A band-filling lower bound for the Hubbard model on the simple hexagonal lattice at n = 1

Spin-½ electrons move on an infinite three-dimensional lattice. The bond vectors, in the lattice basis, are of two types:
  α: (1,0,0), (0,1,0), (1,1,0), with t = 1
  β (between layers): (0,0,1), with t = 0.5
Each site has eight bonds.

  H = −Σ_bonds t T_ij + Σ_sites U d_i,

with T_ij = Σ_σ (c†_iσ c_jσ + h.c.), n_i = n_i↑ + n_i↓ and d_i = n_i↑ n_i↓. Here U = 3. There is n = 1 electron per site, and e is the ground-state energy per site. How well does Pauli's principle for the Hubbard operators bound e?

Bounds are rounded outwards (lower ones down, upper ones up). Gaps and percentages come from the printed numbers.

All sites are equivalent, so a ground state averaged over lattice symmetries and spin rotations has ⟨n_iσ⟩ = 1/2. Split c_σ into ξ_σ = c_σ(1 − n_−σ) and η_σ = c_σ n_−σ. Their mean anticommutators are 1/2 and 1/2, with no cross term. On a site Σ_σ η†η = 2d and ξ†η = 0, so for any μ and λ, H − μN is a quadratic form in (ξ, η). Each level ε of the hopping matrix gives it the block [[ε − μ, ε − λ], [ε − λ, ε − μ + 1.5]]. Since 0 ≤ A†A ≤ {A, A†} for any sum A of these operators, the matching block of occupations lies between 0 and diag(1/2, 1/2). Its least energy f is the sum of the negative eigenvalues of that diagonal matrix times the form's block. They solve E² − τE + D = 0, with τ the product's trace and D its determinant. With both spins,
  e ≥ μ + 2 avg f(ε),
where avg is the mean over the levels.

The band is ε = −2 cos k₁ − 2 cos k₂ − cos k₃ − 2 cos(k₁ + k₂). Let w sum the products of t over the walks of j steps from the origin to each site. By j:
    1: 1 on (−1,−1,0), (−1,0,0), (0,−1,0), (0,1,0), (1,0,0), (1,1,0); 0.5 on (0,0,−1), (0,0,1). Σw² = 6.5.
    2: 6.5 on (0,0,0); 2 on 12 sites; 1 on 18 sites; 0.25 on (0,0,−2), (0,0,2). Σw² = 108.375.
    3: 16.5 on 6 sites; 12 on (0,0,0); 9.375 on (0,0,−1), (0,0,1); 6 on 12 sites; 3 on 36 sites; 1.5 on 12 sites; 1 on 6 sites; 0.75 on 12 sites; 0.125 on (0,0,−3), (0,0,3). Σw² = 2749.0625.
    4: 108.375 on (0,0,0); 66 on 6 sites; 54 on 6 sites; 37 on 6 sites; 31.5 on 12 sites; 24 on (0,0,−1), (0,0,1); 16 on 12 sites; 12 on 30 sites; 9.25 on (0,0,−2), (0,0,2); 6 on 30 sites; 4 on 12 sites; 3 on 24 sites; 2 on 12 sites; 1.5 on 12 sites; 1 on 6 sites; 0.5 on 12 sites; 0.0625 on (0,0,−4), (0,0,4). Σw² ≈ 85785.
The moment M_j = avg ε^j is (−1)^j w at the start, and M_2j = Σw². These and longer walks give M_1 = 0, M_2 = 6.5, M_3 = −12, M_4 = 108.375, M_5 = −420, M_6 = 2749.0625, M_7 = −14017.5 and M_8 ≈ 85785. Numbers marked ≈ are rounded from exact fractions, which the later steps use.

A site's |t| add up to 7, so x = ε/7 lies in [−1, 1], and any polynomial p(x) ≤ f there gives a bound. It suffices that p ≤ 0, p ≤ τ and p² − τp + D ≥ 0, which exact root isolation confirms. The mean of x^j is M_j/7^j, shown rounded where it is long.
  μ = 0.8, λ = 0: τ = ε − 0.05, D = −0.025ε − 0.14, p = −4.609x² + 3.5x − 0.743, and 0.8 + 2(−0.743 − 4.609 × 13/98) gives e ≥ −1.9088.
  μ = 1.5, λ = 0.9: τ = ε − 0.75, D = 0.075ε − 0.2025, p = −2.446x⁴ − 5.724x³ − 4.668x² + 5.41x − 1.064, and 1.5 + 2(−1.064 − 4.668 × 13/98 − 5.724 × (−12/343) − 2.446 × 0.045137) gives e ≥ −1.6868.
  μ = 1.2, λ = 0.5: τ = ε − 0.45, D = 0.025ε − 0.1525, p = −5.245x⁶ + 2.673x⁵ + 8.916x⁴ − 2.98x³ − 7.191x² + 4.579x − 0.781, and 1.2 + 2(−0.781 − 7.191 × 13/98 − 2.98 × (−12/343) + 8.916 × 0.045137 + 2.673 × (−0.024990) − 5.245 × 0.023367) gives e ≥ −1.6352.
For the last, with each entry rounded from its exact value:
ε | τ | D | roots | f | p
−7 | −7.450 | −0.328 | −7.494, 0.044 | −7.494 | −8.573
−5.25 | −5.700 | −0.284 | −5.749, 0.049 | −5.749 | −5.750
−3.5 | −3.950 | −0.240 | −4.010, 0.060 | −4.010 | −4.104
−1.75 | −2.200 | −0.196 | −2.286, 0.086 | −2.286 | −2.298
0 | −0.450 | −0.153 | −0.676, 0.226 | −0.676 | −0.781
1.75 | 1.300 | −0.109 | −0.079, 1.379 | −0.079 | −0.096
3.5 | 3.050 | −0.065 | −0.021, 3.071 | −0.021 | −0.103
5.25 | 4.800 | −0.021 | −0.004, 4.804 | −0.004 | −0.127
7 | 6.550 | 0.023 | 0.003, 6.547 | 0 | −0.029

Upper bounds come from trial states. Uncorrelated sites, filled at random so as to minimize just the on-site terms, have energy 0. A Hartree–Fock state with no appreciable local spins and about equal densities on all sites gives e ≤ −1.2944. Separate rods holding 7/12 of the bonds, in matrix-product states of bond dimension 50, give e ≤ −1.0503. A gap is the distance from a lower bound to −1.2944, relative to the energy 1.2944 gained over the uncorrelated sites.

Higher degrees use longer walks:
highest degree allowed | μ | λ | lower bound | gap | seconds
2 | 0.8 | 0 | −1.9088 | 47% | 0.1
4 | 1.5 | 0.9 | −1.6868 | 30% | 0.1
6 | 1.2 | 0.5 | −1.6352 | 26% | 0.2
8 | 1.31 | 0.58 | −1.5515 | 20% | 0.2
12 | 1.32 | 0.57 | −1.5351 | 19% | 0.4
16 | 1.31 | 0.61 | −1.5260 | 18% | 0.6
24 | 1.3 | 0.59 | −1.5209 | 17% | 2

Bounding the two parts of H separately gives −2.0668 for the free band (at degree 24) and 0 for the on-site term, a gap of 60%. The table's last row closes 71% of that. With λ = μ, so that no multiple of ξ†η = 0 is added to H − μ Σ c†c, degree 24 gives −1.7671 in place of −1.5209.

Anderson's bound instead spreads one cell of H − μN over equivalent terms of an operator h on the sites 001 010 011 021 111 121, numbered from 1, and takes its lowest level over all particle numbers. Sites are named by position, so 100 is the site at (1,0,0). The best weights, at μ = 2.05, round to
  h = −1.03(T_13 + T_34)/2 − 0.37(T_15 + T_46)/2 − 1.39(T_35 + T_36)/2 − 0.21 T_56 − 0.5 T_23 + 0.47(d_1 + d_4)/2 + 0.06 d_2 + 1.69 d_3 + 0.78(d_5 + d_6)/2 − 0.38(n_1 + n_4)/2 + 0.05 n_2 − 1.12 n_3 − 0.6(n_5 + n_6)/2.
With 0, 1, 2, … electrons the lowest levels are about 0.00, −2.17, −3.88, −4.18, −4.42, −4.479, −4.495, −4.457, −4.37, −4.10, −3.74, −2.67, −1.10. The proved minimum gives e ≥ −4.4950 + 2.05 = −2.4450. A separate certificate, not shown, has less rounded coefficients, and its own minimum over all particle numbers gives −2.4449.
Below, U varies, and new upper bounds are from mean-field states.
U | separate parts | degree 24 | cluster | upper bound
0.75 | −2.0668 | −1.8946 | −2.9473 | −1.8569
1.5 | −2.0668 | −1.7499 | −2.7722 | −1.6694
3 | −2.0668 | −1.5209 | −2.4449 | −1.2944
6 | −2.0668 | −1.2014 | −1.8737 | −0.6912
12 | −2.0668 | −0.8287 | −1.0802 | −0.3859
The cluster never beats the degree-24 bound here.

Result: −1.5209 ≤ e ≤ −1.2944, a gap of 17%. The lower bound comes from band filling at degree 24, by a separate certificate that is not shown.